Moment hierarchy for the spin-1/2 XY model on the star lattice, J = (1, 1)

Spins 1/2 with Pauli matrices X, Y, Z sit on the infinite star lattice (3.12²). Its 2D cell has six sites (A1 to A6), and A6(0,−1) is A6 shifted by (0,−1) cells. Each cell's nine bonds form two symmetry classes:
class 1, J₁ = 1: A1–A2, A1–A3, A2–A3, A4–A5, A4–A6, A5–A6 (making triangles)
class 2, J₂ = 1: A1–A6(0,−1), A2–A4, A3–A5(−1,0) (making dimers)
H = Σ J (XᵢXⱼ + YᵢYⱼ) counts each bond once. Bound the ground-state energy per site, e.

Bounds and proved ranges are rounded outwards (lower ends down, upper ends up). Gaps and percentages come from the printed numbers.

Let t₁, t₂ be the means of ⟨XX + YY⟩ over each class. Then e = t₁ + 0.5 t₂. Averaged over spin rotations about z, a bond has ⟨XX⟩ = ⟨YY⟩ = t/2. Squares give a first bound. Products are symmetrized, so that anticommuting strings cancel, and a string outside H is bounded by ±1.
Call A1 site 0 and A2, A3, A6(0,−1) sites 1 to 3, with T₁ = X₀X₁+X₀X₂+Y₀Y₁+Y₀Y₂ and T₂ = X₀X₃+Y₀Y₃. For V = 4 + 0.9 T₁ + T₂,
  0 ≤ V² = 16 + 7.2 T₁ + 8T₂ + 0.81 T₁² + 1.8 T₁T₂ + T₂².
On average T₁ = 2t₁, T₂ = t₂, T₁² ≤ 8 + 2t₁, T₁T₂ ≤ 4 and T₂² ≤ 4, so 16.02 t₁ + 8t₂ ≥ −33.68.
Multiplying by 0.06242 gives e ≥ −2.10231 + R, with the remainder R = 0.00004 t₁ + 0.00064 t₂ (rounded away from zero). Since t₁ ≥ −2 and t₂ ≥ −2, R ≥ −0.00136. So e ≥ −2.1037.

Any state bounds e from above. These repeat a unit along the given cell vectors, perhaps with commuting or disjoint gates on top, so that interval arithmetic can evaluate them on the infinite lattice.
optimized unit | repeated by | e ≤
six unentangled spins | (1,0) (0,1) | −1 + 10⁻⁶
six spins with 9 commuting gates exp(−iθSᶻSᶻ), one a bond, in local axes | (1,0) (0,1) | −1.1582
one 12-site cluster | (1,0) (1,−2) | −1.1734
one 12-site cluster joined by three 4-site gates | (1,0) (1,−2) | −1.2570

The matrix ⟨P†Q⟩ over any list of operators is positive semidefinite in every state. A ground state averaged over symmetries keeps its energy, so entries can be equated under translations and 12 point operations, and many vanish or coincide by spin symmetries and time reversal. Optimizing over the remaining entries, or moments, is a semidefinite program, whose dual certificate is verified in interval arithmetic. The list is centred on A1, with 1 included, and reach is the sum of an operator's sites' distances from the centre, in bonds. For example, with A1, A2, A6(0,−1), A3 as sites 0 to 3, the matrix's real part includes
P \ Q | X₀ | X₁ | X₂ | iZ₀Y₂ | iZ₀Y₃
X₀ | 1 | (1/2)t₁ | (1/2)t₂ | (1/2)t₂ | (1/2)t₁
X₁ | (1/2)t₁ | 1 | ⟨X₁X₂⟩ | 0 | 0
X₂ | (1/2)t₂ | ⟨X₁X₂⟩ | 1 | −⟨Z₀Z₂⟩ | 0
iZ₀Y₂ | (1/2)t₂ | 0 | −⟨Z₀Z₂⟩ | 1 | ⟨X₁X₂⟩
iZ₀Y₃ | (1/2)t₁ | 0 | 0 | ⟨X₁X₂⟩ | 1

rung | operators added (how many) | moments | e ≥ | relative gap to −1.2570 | uncertified t₁, t₂ | seconds
1 | X, Y, Z to reach 1 (12); H's own bond strings to reach 1 (6) | 6 | −1.4920 | 19% | −0.74, −1.51 | <0.1
2 | X, Y, Z to reach 6 (144); H's own bond strings to reach 8 (54) | 204 | −1.4832 | 18% | −0.67, −1.63 | 0.1
3 | other Pauli strings on bonds to reach 6 (119) | 407 | −1.3919 | 11% | −0.57, −1.64 | 0.3
4 | products of spins two steps apart to reach 3 (72) | 697 | −1.3822 | 10% | −0.56, −1.65 | 0.5
5 | three-spin products to reach 3 (189) | 1299 | −1.3377 | 6.4% | −0.53, −1.62 | 1
6 | H's own bond strings to reach 12 (128); other Pauli strings on bonds to reach 14 (595); products of spins two steps apart to reach 7 (252); three-spin products to reach 8 (540) | 6996 | −1.3245 | 5.4% | −0.52, −1.62 | 83
Three-spin products live on connected triples.

Starting from rung 5's −1.3377, each group of operators is either dropped or extended by one shell, and the extensions' gains were used to choose rung 6:
operators | e ≥ if dropped | next reach (how many) | moments | e ≥ if extended
X, Y, Z | −1.3405 | 7 (189) | 1565 | −1.3377
H's own bond strings | −1.3397 | 9 (78) | 1405 | −1.3373
other Pauli strings on bonds | −1.3411 | 7 (175) | 1523 | −1.3311
products of spins two steps apart | −1.3389 | 4 (126) | 1540 | −1.3370
three-spin products | −1.3822 | 4 (243) | 1527 | −1.3357
Dropping three-spin products costs most, 0.0445 or 55% of that rung's gap. Of the extensions that were run, that of other Pauli strings on bonds gains most, 0.0066 or 8.2% of that rung's gap. Adding other Pauli strings on bonds gained 0.0913 at first, but only 0.0034 of that is lost by dropping them now.

Rung 6 raises the −2.1037 worked out above to −1.3245, with a separate certificate that isn't printed. So −1.3245 ≤ e ≤ −1.2570, which is 0.2570 to 0.3245 below the unentangled state's −1. Diagonalizing 12 sites with periods (1,0) (1,−2) gives an uncertified −1.3526, which the lower bound rules out for the infinite lattice. Minimizing and maximizing a mean under rung 5 and e ≤ −1.2570 bounds it too.
symmetry-averaged mean | rung 6, uncertified | best trial state | proved range
t₁ | −0.517 | −0.460 | −0.644 to −0.313
t₂ | −1.615 | −1.595 | −1.888 to −1.226
XX on A1–A4 (2 steps) | 0.205 | not run | 0.095 to 0.275
XX on A1–A5 (3 steps) | −0.071 | not run | −0.523 to 0.358
XX on A1–A2(0,−1) (3 steps) | −0.198 | not run | −0.314 to 0.092
XX on A1–A2(−1,0) (4 steps) | 0.068 | not run | −0.304 to 0.511
XX on A1–A1(0,1) (4 steps) | 0.070 | not run | not run

At other values of J₂, rung 5 and a state with commuting gates, its repeating unit and angles chosen afresh for each row, give these bounds, beside the rung's uncertified means:
J₂ | e ≥ | e ≤ | relative gap | t₁ | t₂ | XX on A1–A4
0.25 | −0.7977 | −0.7408 | 7.7% | −0.65 | −1.18 | 0.14
0.5 | −0.9590 | −0.8524 | 13% | −0.61 | −1.39 | 0.19
0.75 | −1.1412 | −0.9938 | 15% | −0.57 | −1.52 | 0.21
1.25 | −1.5449 | −1.3491 | 15% | −0.49 | −1.69 | 0.21
1.5 | −1.7601 | −1.5557 | 13% | −0.45 | −1.75 | 0.20
2 | −2.2083 | −2.0067 | 10% | −0.38 | −1.83 | 0.17